Delsarte–Yudin bounds for 47 axes on ℝP² with the frame potential (1 − r²)¹⁴

N = 47 undirected axes in ℝ³ act as classical particles. Two at an angle θ have the distance r = sin θ. The energy E sums (1 − r²)¹⁴ over all 1081 pairs, and E₀ is its minimum.

Bounds are rounded outwards (lower ones down, upper ones up). Gaps come from the printed bounds.

With t = cos²θ, a pair has f(t) = t¹⁴. The zonal polynomials of ℝP² are P₁ = (3t − 1)/2, P₂ = (35t² − 30t + 3)/8, P₃ = (231t³ − 315t² + 105t − 5)/16, P₄ = (6435t⁴ − 12012t³ + 6930t² − 1260t + 35)/128, P₅ = (46189t⁵ − 109395t⁴ + 90090t³ − 30030t² + 3465t − 63)/256, P₆ = (676039t⁶ − 1939938t⁵ + 2078505t⁴ − 1021020t³ + 225225t² − 18018t + 231)/1024, … By the addition theorem, each structure factor S_k = 1 + (2/47) Σ_pairs P_k(t) is a sum of squares. For h = Σ c_k P_k,
E = 1104.5 c₀ − 23.5 h(1) + Σ_pairs (f − h) + 23.5 Σ_(k≥1) c_k S_k,
so E₀ ≥ 1104.5 c₀ − 23.5 h(1) if h ≤ f and c₁, c₂, … ≥ 0.

Where should h touch f? The uniform moments are ⟨t^j⟩ = 1/3, 1/5, 1/7, 1/9, 1/11, 1/13, 1/15, 1/17, 1/19, … If S₁ to S_m vanished, a particle's 46 partners would have Σ t^j = 47⟨t^j⟩ − 1 = 44/3, 42/5, 40/7, 38/9, 36/11, 34/13, 32/15, 30/17, 28/19, … up to j = m. Rule m, the Gauss or Radau quadrature for these sums, puts w partners at each root t of a polynomial. As f's derivatives are nonnegative, its Hermite interpolant there is an h ≤ f. Each has c_k ≥ 0, and proves E₀ ≥ 23.5 Σ w f. The last column is the rule's own 1 + Σ w P_(m+1)(t), which no real configuration can make negative. All entries are calculated from the unrounded t and w.
m | polynomial | t (w) | f(t) | lower bound | S_(m+1)
1 | 69t − 22 | 0.319 (46) | 1.122×10⁻⁷ | 0.0001 | −16
2 | t(110t − 63) | 0 (20.39), 0.573 (25.61) | 0, 0.0004086 | 0.2 | −13
3 | 1435t² − 1170t + 111 | 0.110 (29.85), 0.706 (16.15) | 3.612×10⁻¹⁴, 0.007601 | 2.8 | −11
4 | t(2331t² − 2450t + 495) | 0 (12.96), 0.273 (21.85), 0.778 (11.18) | 0, 1.270×10⁻⁸, 0.02985 | 7.84 | −8.7
5 | 3696t³ − 4725t² + 1470t − 65 | 0.053 (21.19), 0.407 (16.43), 0.819 (8.39) | 1.3×10⁻¹⁸, 3.375×10⁻⁶, 0.06110 | 12.04 | −6.8
6 | t(5577t³ − 8316t² + 3465t − 350) | 0 (9.33), 0.149 (17.1), 0.501 (12.76), 0.841 (6.81) | 0, 2.638×10⁻¹², 6.265×10⁻⁵, 0.08894 | 14.248 | −4.5
7 | 122265t⁴ − 204204t³ + 103950t² − 16380t + 385 | 0.028 (15.66), 0.235 (13.82), 0.556 (10.45), 0.851 (6.07) | 2.1×10⁻²², 1.584×10⁻⁹, 0.0002678, 0.1044 | 14.964 | −1.1
8 | t(133705t⁴ − 231660t³ + 126126t² − 23100t + 945) | 0 (5.17), 0.057 (12.37), 0.259 (12.51), 0.565 (9.97), 0.852 (5.98) | 0, 3.5×10⁻¹⁸, 6.142×10⁻⁹, 0.0003358, 0.1064 | 15.020 | 6.9
At m = 9, 46189t⁵ − 90090t³ + 60060t² − 10395t + 252 has a root outside (0, 1). Rule 8 has S₁₀ = 3.5, S₁₁ = −5.5, S₁₂ = 3.5, S₁₃ = −1.5, S₁₄ = 2.0.

For an explicit h of degree 5, round the nodes to 0.05, 0.05, 0.4, 0.4, 0.8, 0.8 (doubled where h is tangent). Calculated unrounded and shown to 5 decimals (or to one digit where that would give 0), f's divided differences are
order 0: 6×10⁻¹⁹, 6×10⁻¹⁹, 3×10⁻⁶, 3×10⁻⁶, 0.04398, 0.04398
order 1: 2×10⁻¹⁶, 0.00001, 0.00009, 0.10994, 0.76966
order 2: 0.00002, 0.00025, 0.27463, 1.64928
order 3: 0.00064, 0.36584, 3.43664
order 4: 0.48693, 4.09441
order 5: 4.80997
h = 6×10⁻¹⁹ + (2×10⁻¹⁶)(t − 0.05) + 0.00002(t − 0.05)² + 0.00064(t − 0.05)²(t − 0.4) + 0.48693(t − 0.05)²(t − 0.4)² + 4.80997(t − 0.05)²(t − 0.4)²(t − 0.8)
= −0.00135 + 0.06245t − 0.90193t² + 4.192t³ − 7.69002t⁴ + 4.80997t⁵
= 0.02077 + 0.09716 P₁ + 0.13371 P₂ + 0.11919 P₃ + 0.07364 P₄ + 0.02666 P₅.
Here f − h = (t − 0.05)²(t − 0.4)²(t − 0.8)² f⁽⁶⁾(ξ)/720 ≥ 0, h(1) = 0.4711 and E₀ ≥ 11.8.

Rule 8 violates S₁₁ ≥ 0. Linear programs go further, with h ≤ f proved in interval arithmetic.
degree | k > 8 held at S_k ≈ 0 | nearest shells t (w) with w ≥ 0.01, uncertified | lower bound | next S_k ≤ −0.002 (k ≤ 26) | seconds
11 | 11 | 0.283 (9.88), 0.568 (9.73), 0.852 (5.96) | 15.028 | S₁₂ = −3.7 | 0.08
12 | 11, 12 | 0.377 (3.76), 0.575 (9.06), 0.853 (5.93) | 15.035 | S₁₃ = −2.4 | 0.09
13 | 10, 11, 12, 13 | 0.466 (4.07), 0.59 (7.25), 0.853 (5.88) | 15.050 | S₁₄ = −1.4 | 0.1
14 | 10, 11, 12, 13, 14 | 0.501 (5.32), 0.603 (5.59), 0.853 (5.85) | 15.056 | S₁₇ = −1.7 | 0.1
26 | 10, 11, 12, 13, 14, 17, 20, 21, 22, 23, 26 | 0.506 (5.51), 0.605 (5.31), 0.853 (5.85) | 15.057 | – | 0.2

The best of 1000 numerical descents has, numerically, the point group Ci, 47 inequivalent sites and the Delaunay coordinations 5 (×7), 6 (×39), 7 (×1), with t from 1×10⁻⁶ to 0.886. Its verified energy gives 15.057 ≤ E₀ ≤ 15.217. Relative to the upper bound, the gap is 100% at degree 1, 99% at 2, 82% at 3, 48% at 4, 21% at 5, 6.4% at 6, 1.7% at 7, 1.3% at 8, 1.2% at 11, 1.2% at 12, 1.1% at 13, 1.1% at 14 and 1.1% at 26.

Of the remaining gap of 0.160, Σ (f − h) supplies 36.3% (all shares are uncertified, and from unrounded values). Here the trial's pairs are assigned to the relaxed optimum's nearest shell in t, for the first 7 of 10:
r | partners, relaxed | partners, trial | share of gap
0.383 | 5.85 | 6.04 | 34.6%
0.628 | 5.31 | 5.28 | 1.5%
0.703 | 5.51 | 5.53 | 0.2%
0.850 | 4.12 | 4 | under 0.1%
0.871 | 6.19 | 5.11 | under 0.1%
0.912 | 0.63 | 2.3 | under 0.1%
0.922 | 3.42 | 2.94 | under 0.1%
The S_k supply 63.7%, with 21.0% from those that the next table leaves out. Forbidding P_k at degree 26 adds the last column to the relative gap. A 0 means zero within the solvers' tolerance.
k | c_k | relaxed S_k | trial S_k | share of gap | loss
1 | 0.139 | 0 | 0.00014 | 0.3% | 99%
2 | 0.194 | 0 | 0.00038 | 1.1% | 99%
6 | 0.0325 | 0 | 0.020 | 9.6% | 16%
7 | 0.00806 | 0 | 0.066 | 7.8% | 4.6%
8 | 0 | 0.21 | 1.0 | 0% | 0
9 | 0 | 7.4 | 5.5 | 0% | 0
10 | 0.00171 | 0 | 0.63 | 16.0% | 0.10%
11 | 0.00236 | 0 | 0.23 | 7.9% | 0.15%

No slack term can exceed the gap, so a ground state has every r ≥ 0.08 (by interval bounds on the last f − h; the trial's least is 0.338) and S₁ ≤ 0.160/(23.5c₁) ≤ 0.049.